Gap at charge neutrality of a Dirac cone in a rectangular superlattice with plane group pg

In the infinite plane, H = σ·p + U + mσz with p = −i∇ and

U = −0.2 C₁ − 0.3 C₂ − 0.2 C₃
m = 0.3
C₁ = cos x
C₂ = sin x cos y
C₃ = sin 2y

The coordinates are the phases of the reciprocal basis vectors b₁ and b₂, the second anticlockwise of the first, and energies are in units of ħ|b₁| times the cone's velocity. Reciprocal vectors G = (h, j) have integer entries, and |G|² = h² + 0.75j². Number the bands in order as …, −1, 1, …, continuing from the bare cones. Bound Δ = min E₁(k) − max E₋₁(k). Γ is the point k = 0.

Bounds, including those on ‖W‖ and |k| below, are rounded outwards (lower ones down, upper ones up). Percentages and bounds on Δ come from the printed numbers.

Subdivision bounds the two entries of W = U + mσz: −0.21 ≤ 0.3 − 0.2 C₁ − 0.3 C₂ − 0.2 C₃ ≤ 0.81 and −0.81 ≤ −0.3 − 0.2 C₁ − 0.3 C₂ − 0.2 C₃ ≤ 0.21. So ‖W‖ ≤ 0.81.

H has no lowest level, so a truncated matrix A gives no bound by itself. In the window |E| < 0.72, and for |k| ≤ 0.662, an omitted wave keeps a margin d = |G| − 0.662 − 0.81 − 0.72. If every d is positive, the omitted block of H − E has an inverse between ±1/d, even while W is being switched on. So by the Schur complement, with N states kept, bands −1 and 1 lie between levels N/2 and N/2 + 1 of A − R and the same levels of A + R, where R = Σ W|p⟩⟨p|W/d over the omitted states. A bound counts only if it falls inside the window. Where a coarse search puts the edges:

states | least d | E₋₁ at (0, 0), in A | certified | E₁ at (0, 0), in A | certified
18 | (√3 − 0.662) − 1.53 ≈ −0.46 | −0.2811 | no bound | 0.2811 | no bound
42 | (√6.75 − 0.662) − 1.53 ≈ 0.41 | −0.2766 | [−0.2775, −0.2756] | 0.2766 | [0.2756, 0.2775]
94 | (√13 − 0.662) − 1.53 ≈ 1.41 | −0.27644 | [−0.27645, −0.27643] | 0.27644 | [0.27643, 0.27645]

In A, E₋₁ is too low with 18 or 42 states, and E₁ is too high with 18 or 42 states. The lattice's symmetries, with the spin turned to match and time reversed for each reflection, leave 1/2 of the zone, a quadrilateral with corners X = (1/2, 0), X′ = (−1/2, 0), S = (1/2, 1/2) and S′ = (−1/2, 1/2).

k | bare cones | E₋₁ | E₁
(0, 0) | 0, 0 | [−0.277, −0.276] | [0.276, 0.277]
(0, 1/2) | −0.43, 0.43 | [−0.492, −0.491] | [0.491, 0.492]
X | −0.50, 0.50 | [−0.511, −0.510] | [0.510, 0.511]
S | −0.66, 0.66 | [−0.625, −0.624] | [0.624, 0.625]

A is affine in k. On a triangle, the top Ritz value of A + R in the centre's states up to band −1 is convex, and so greatest at a corner. Six triangles give E₋₁ ≤ −0.259:

corners | top Ritz value there
(−1/4, 1/8), X′, S′ | −0.366, −0.482, −0.577
(0, 1/4), (−1/4, 1/8), S′ | −0.285, −0.360, −0.574
(0, 1/4), S, S′ | −0.331, −0.467, −0.467
(1/4, 1/8), S, (0, 1/4) | −0.360, −0.576, −0.285
X, X′, (0, 1/4) | −0.259, −0.260, −0.316
X, S, (1/4, 1/8) | −0.482, −0.578, −0.366

For E₁, add to A − R a large multiple of the projector on the centre's states up to band −1. By its rank, the least eigenvalue is still at most the level that bounds E₁. That is concave, and so least at a corner. Six triangles give E₁ ≥ 0.256:

corners | least eigenvalue there
(−1/4, 1/8), X′, S′ | 0.366, 0.482, 0.576
(0, 1/4), (−1/4, 1/8), S′ | 0.285, 0.360, 0.574
(0, 1/4), S, S′ | 0.331, 0.465, 0.464
(1/4, 1/8), S, (0, 1/4) | 0.359, 0.575, 0.284
X, X′, (0, 1/4) | 0.256, 0.257, 0.316
X, S, (1/4, 1/8) | 0.481, 0.577, 0.366

Conversely, E₋₁ ≥ −0.276446 at Γ and E₁ ≤ 0.276446 there too, so Δ ≤ 0.552892. The slack is the distance to that, as a share of its size. Now bisect the worst cell repeatedly, each half keeping its parent's bound if that is better.

triangles | max E₋₁ ≤ | min E₁ ≥ | Δ ≥ | slack | time
6 + 6 | −0.259 | 0.256 | 0.515 | 6.9% | 0.2 s
24 + 24 | −0.269 | 0.269 | 0.538 | 2.7% | 0.8 s
100 + 100 | −0.276437 | 0.276437 | 0.552874 | 0.0033% | 3.6 s

So 0.552874 ≤ Δ ≤ 0.552892. Discarding the cells whose bounds rule them out puts the maximum within 0.0068 of Γ and the minimum within 0.0068 of Γ, up to symmetry.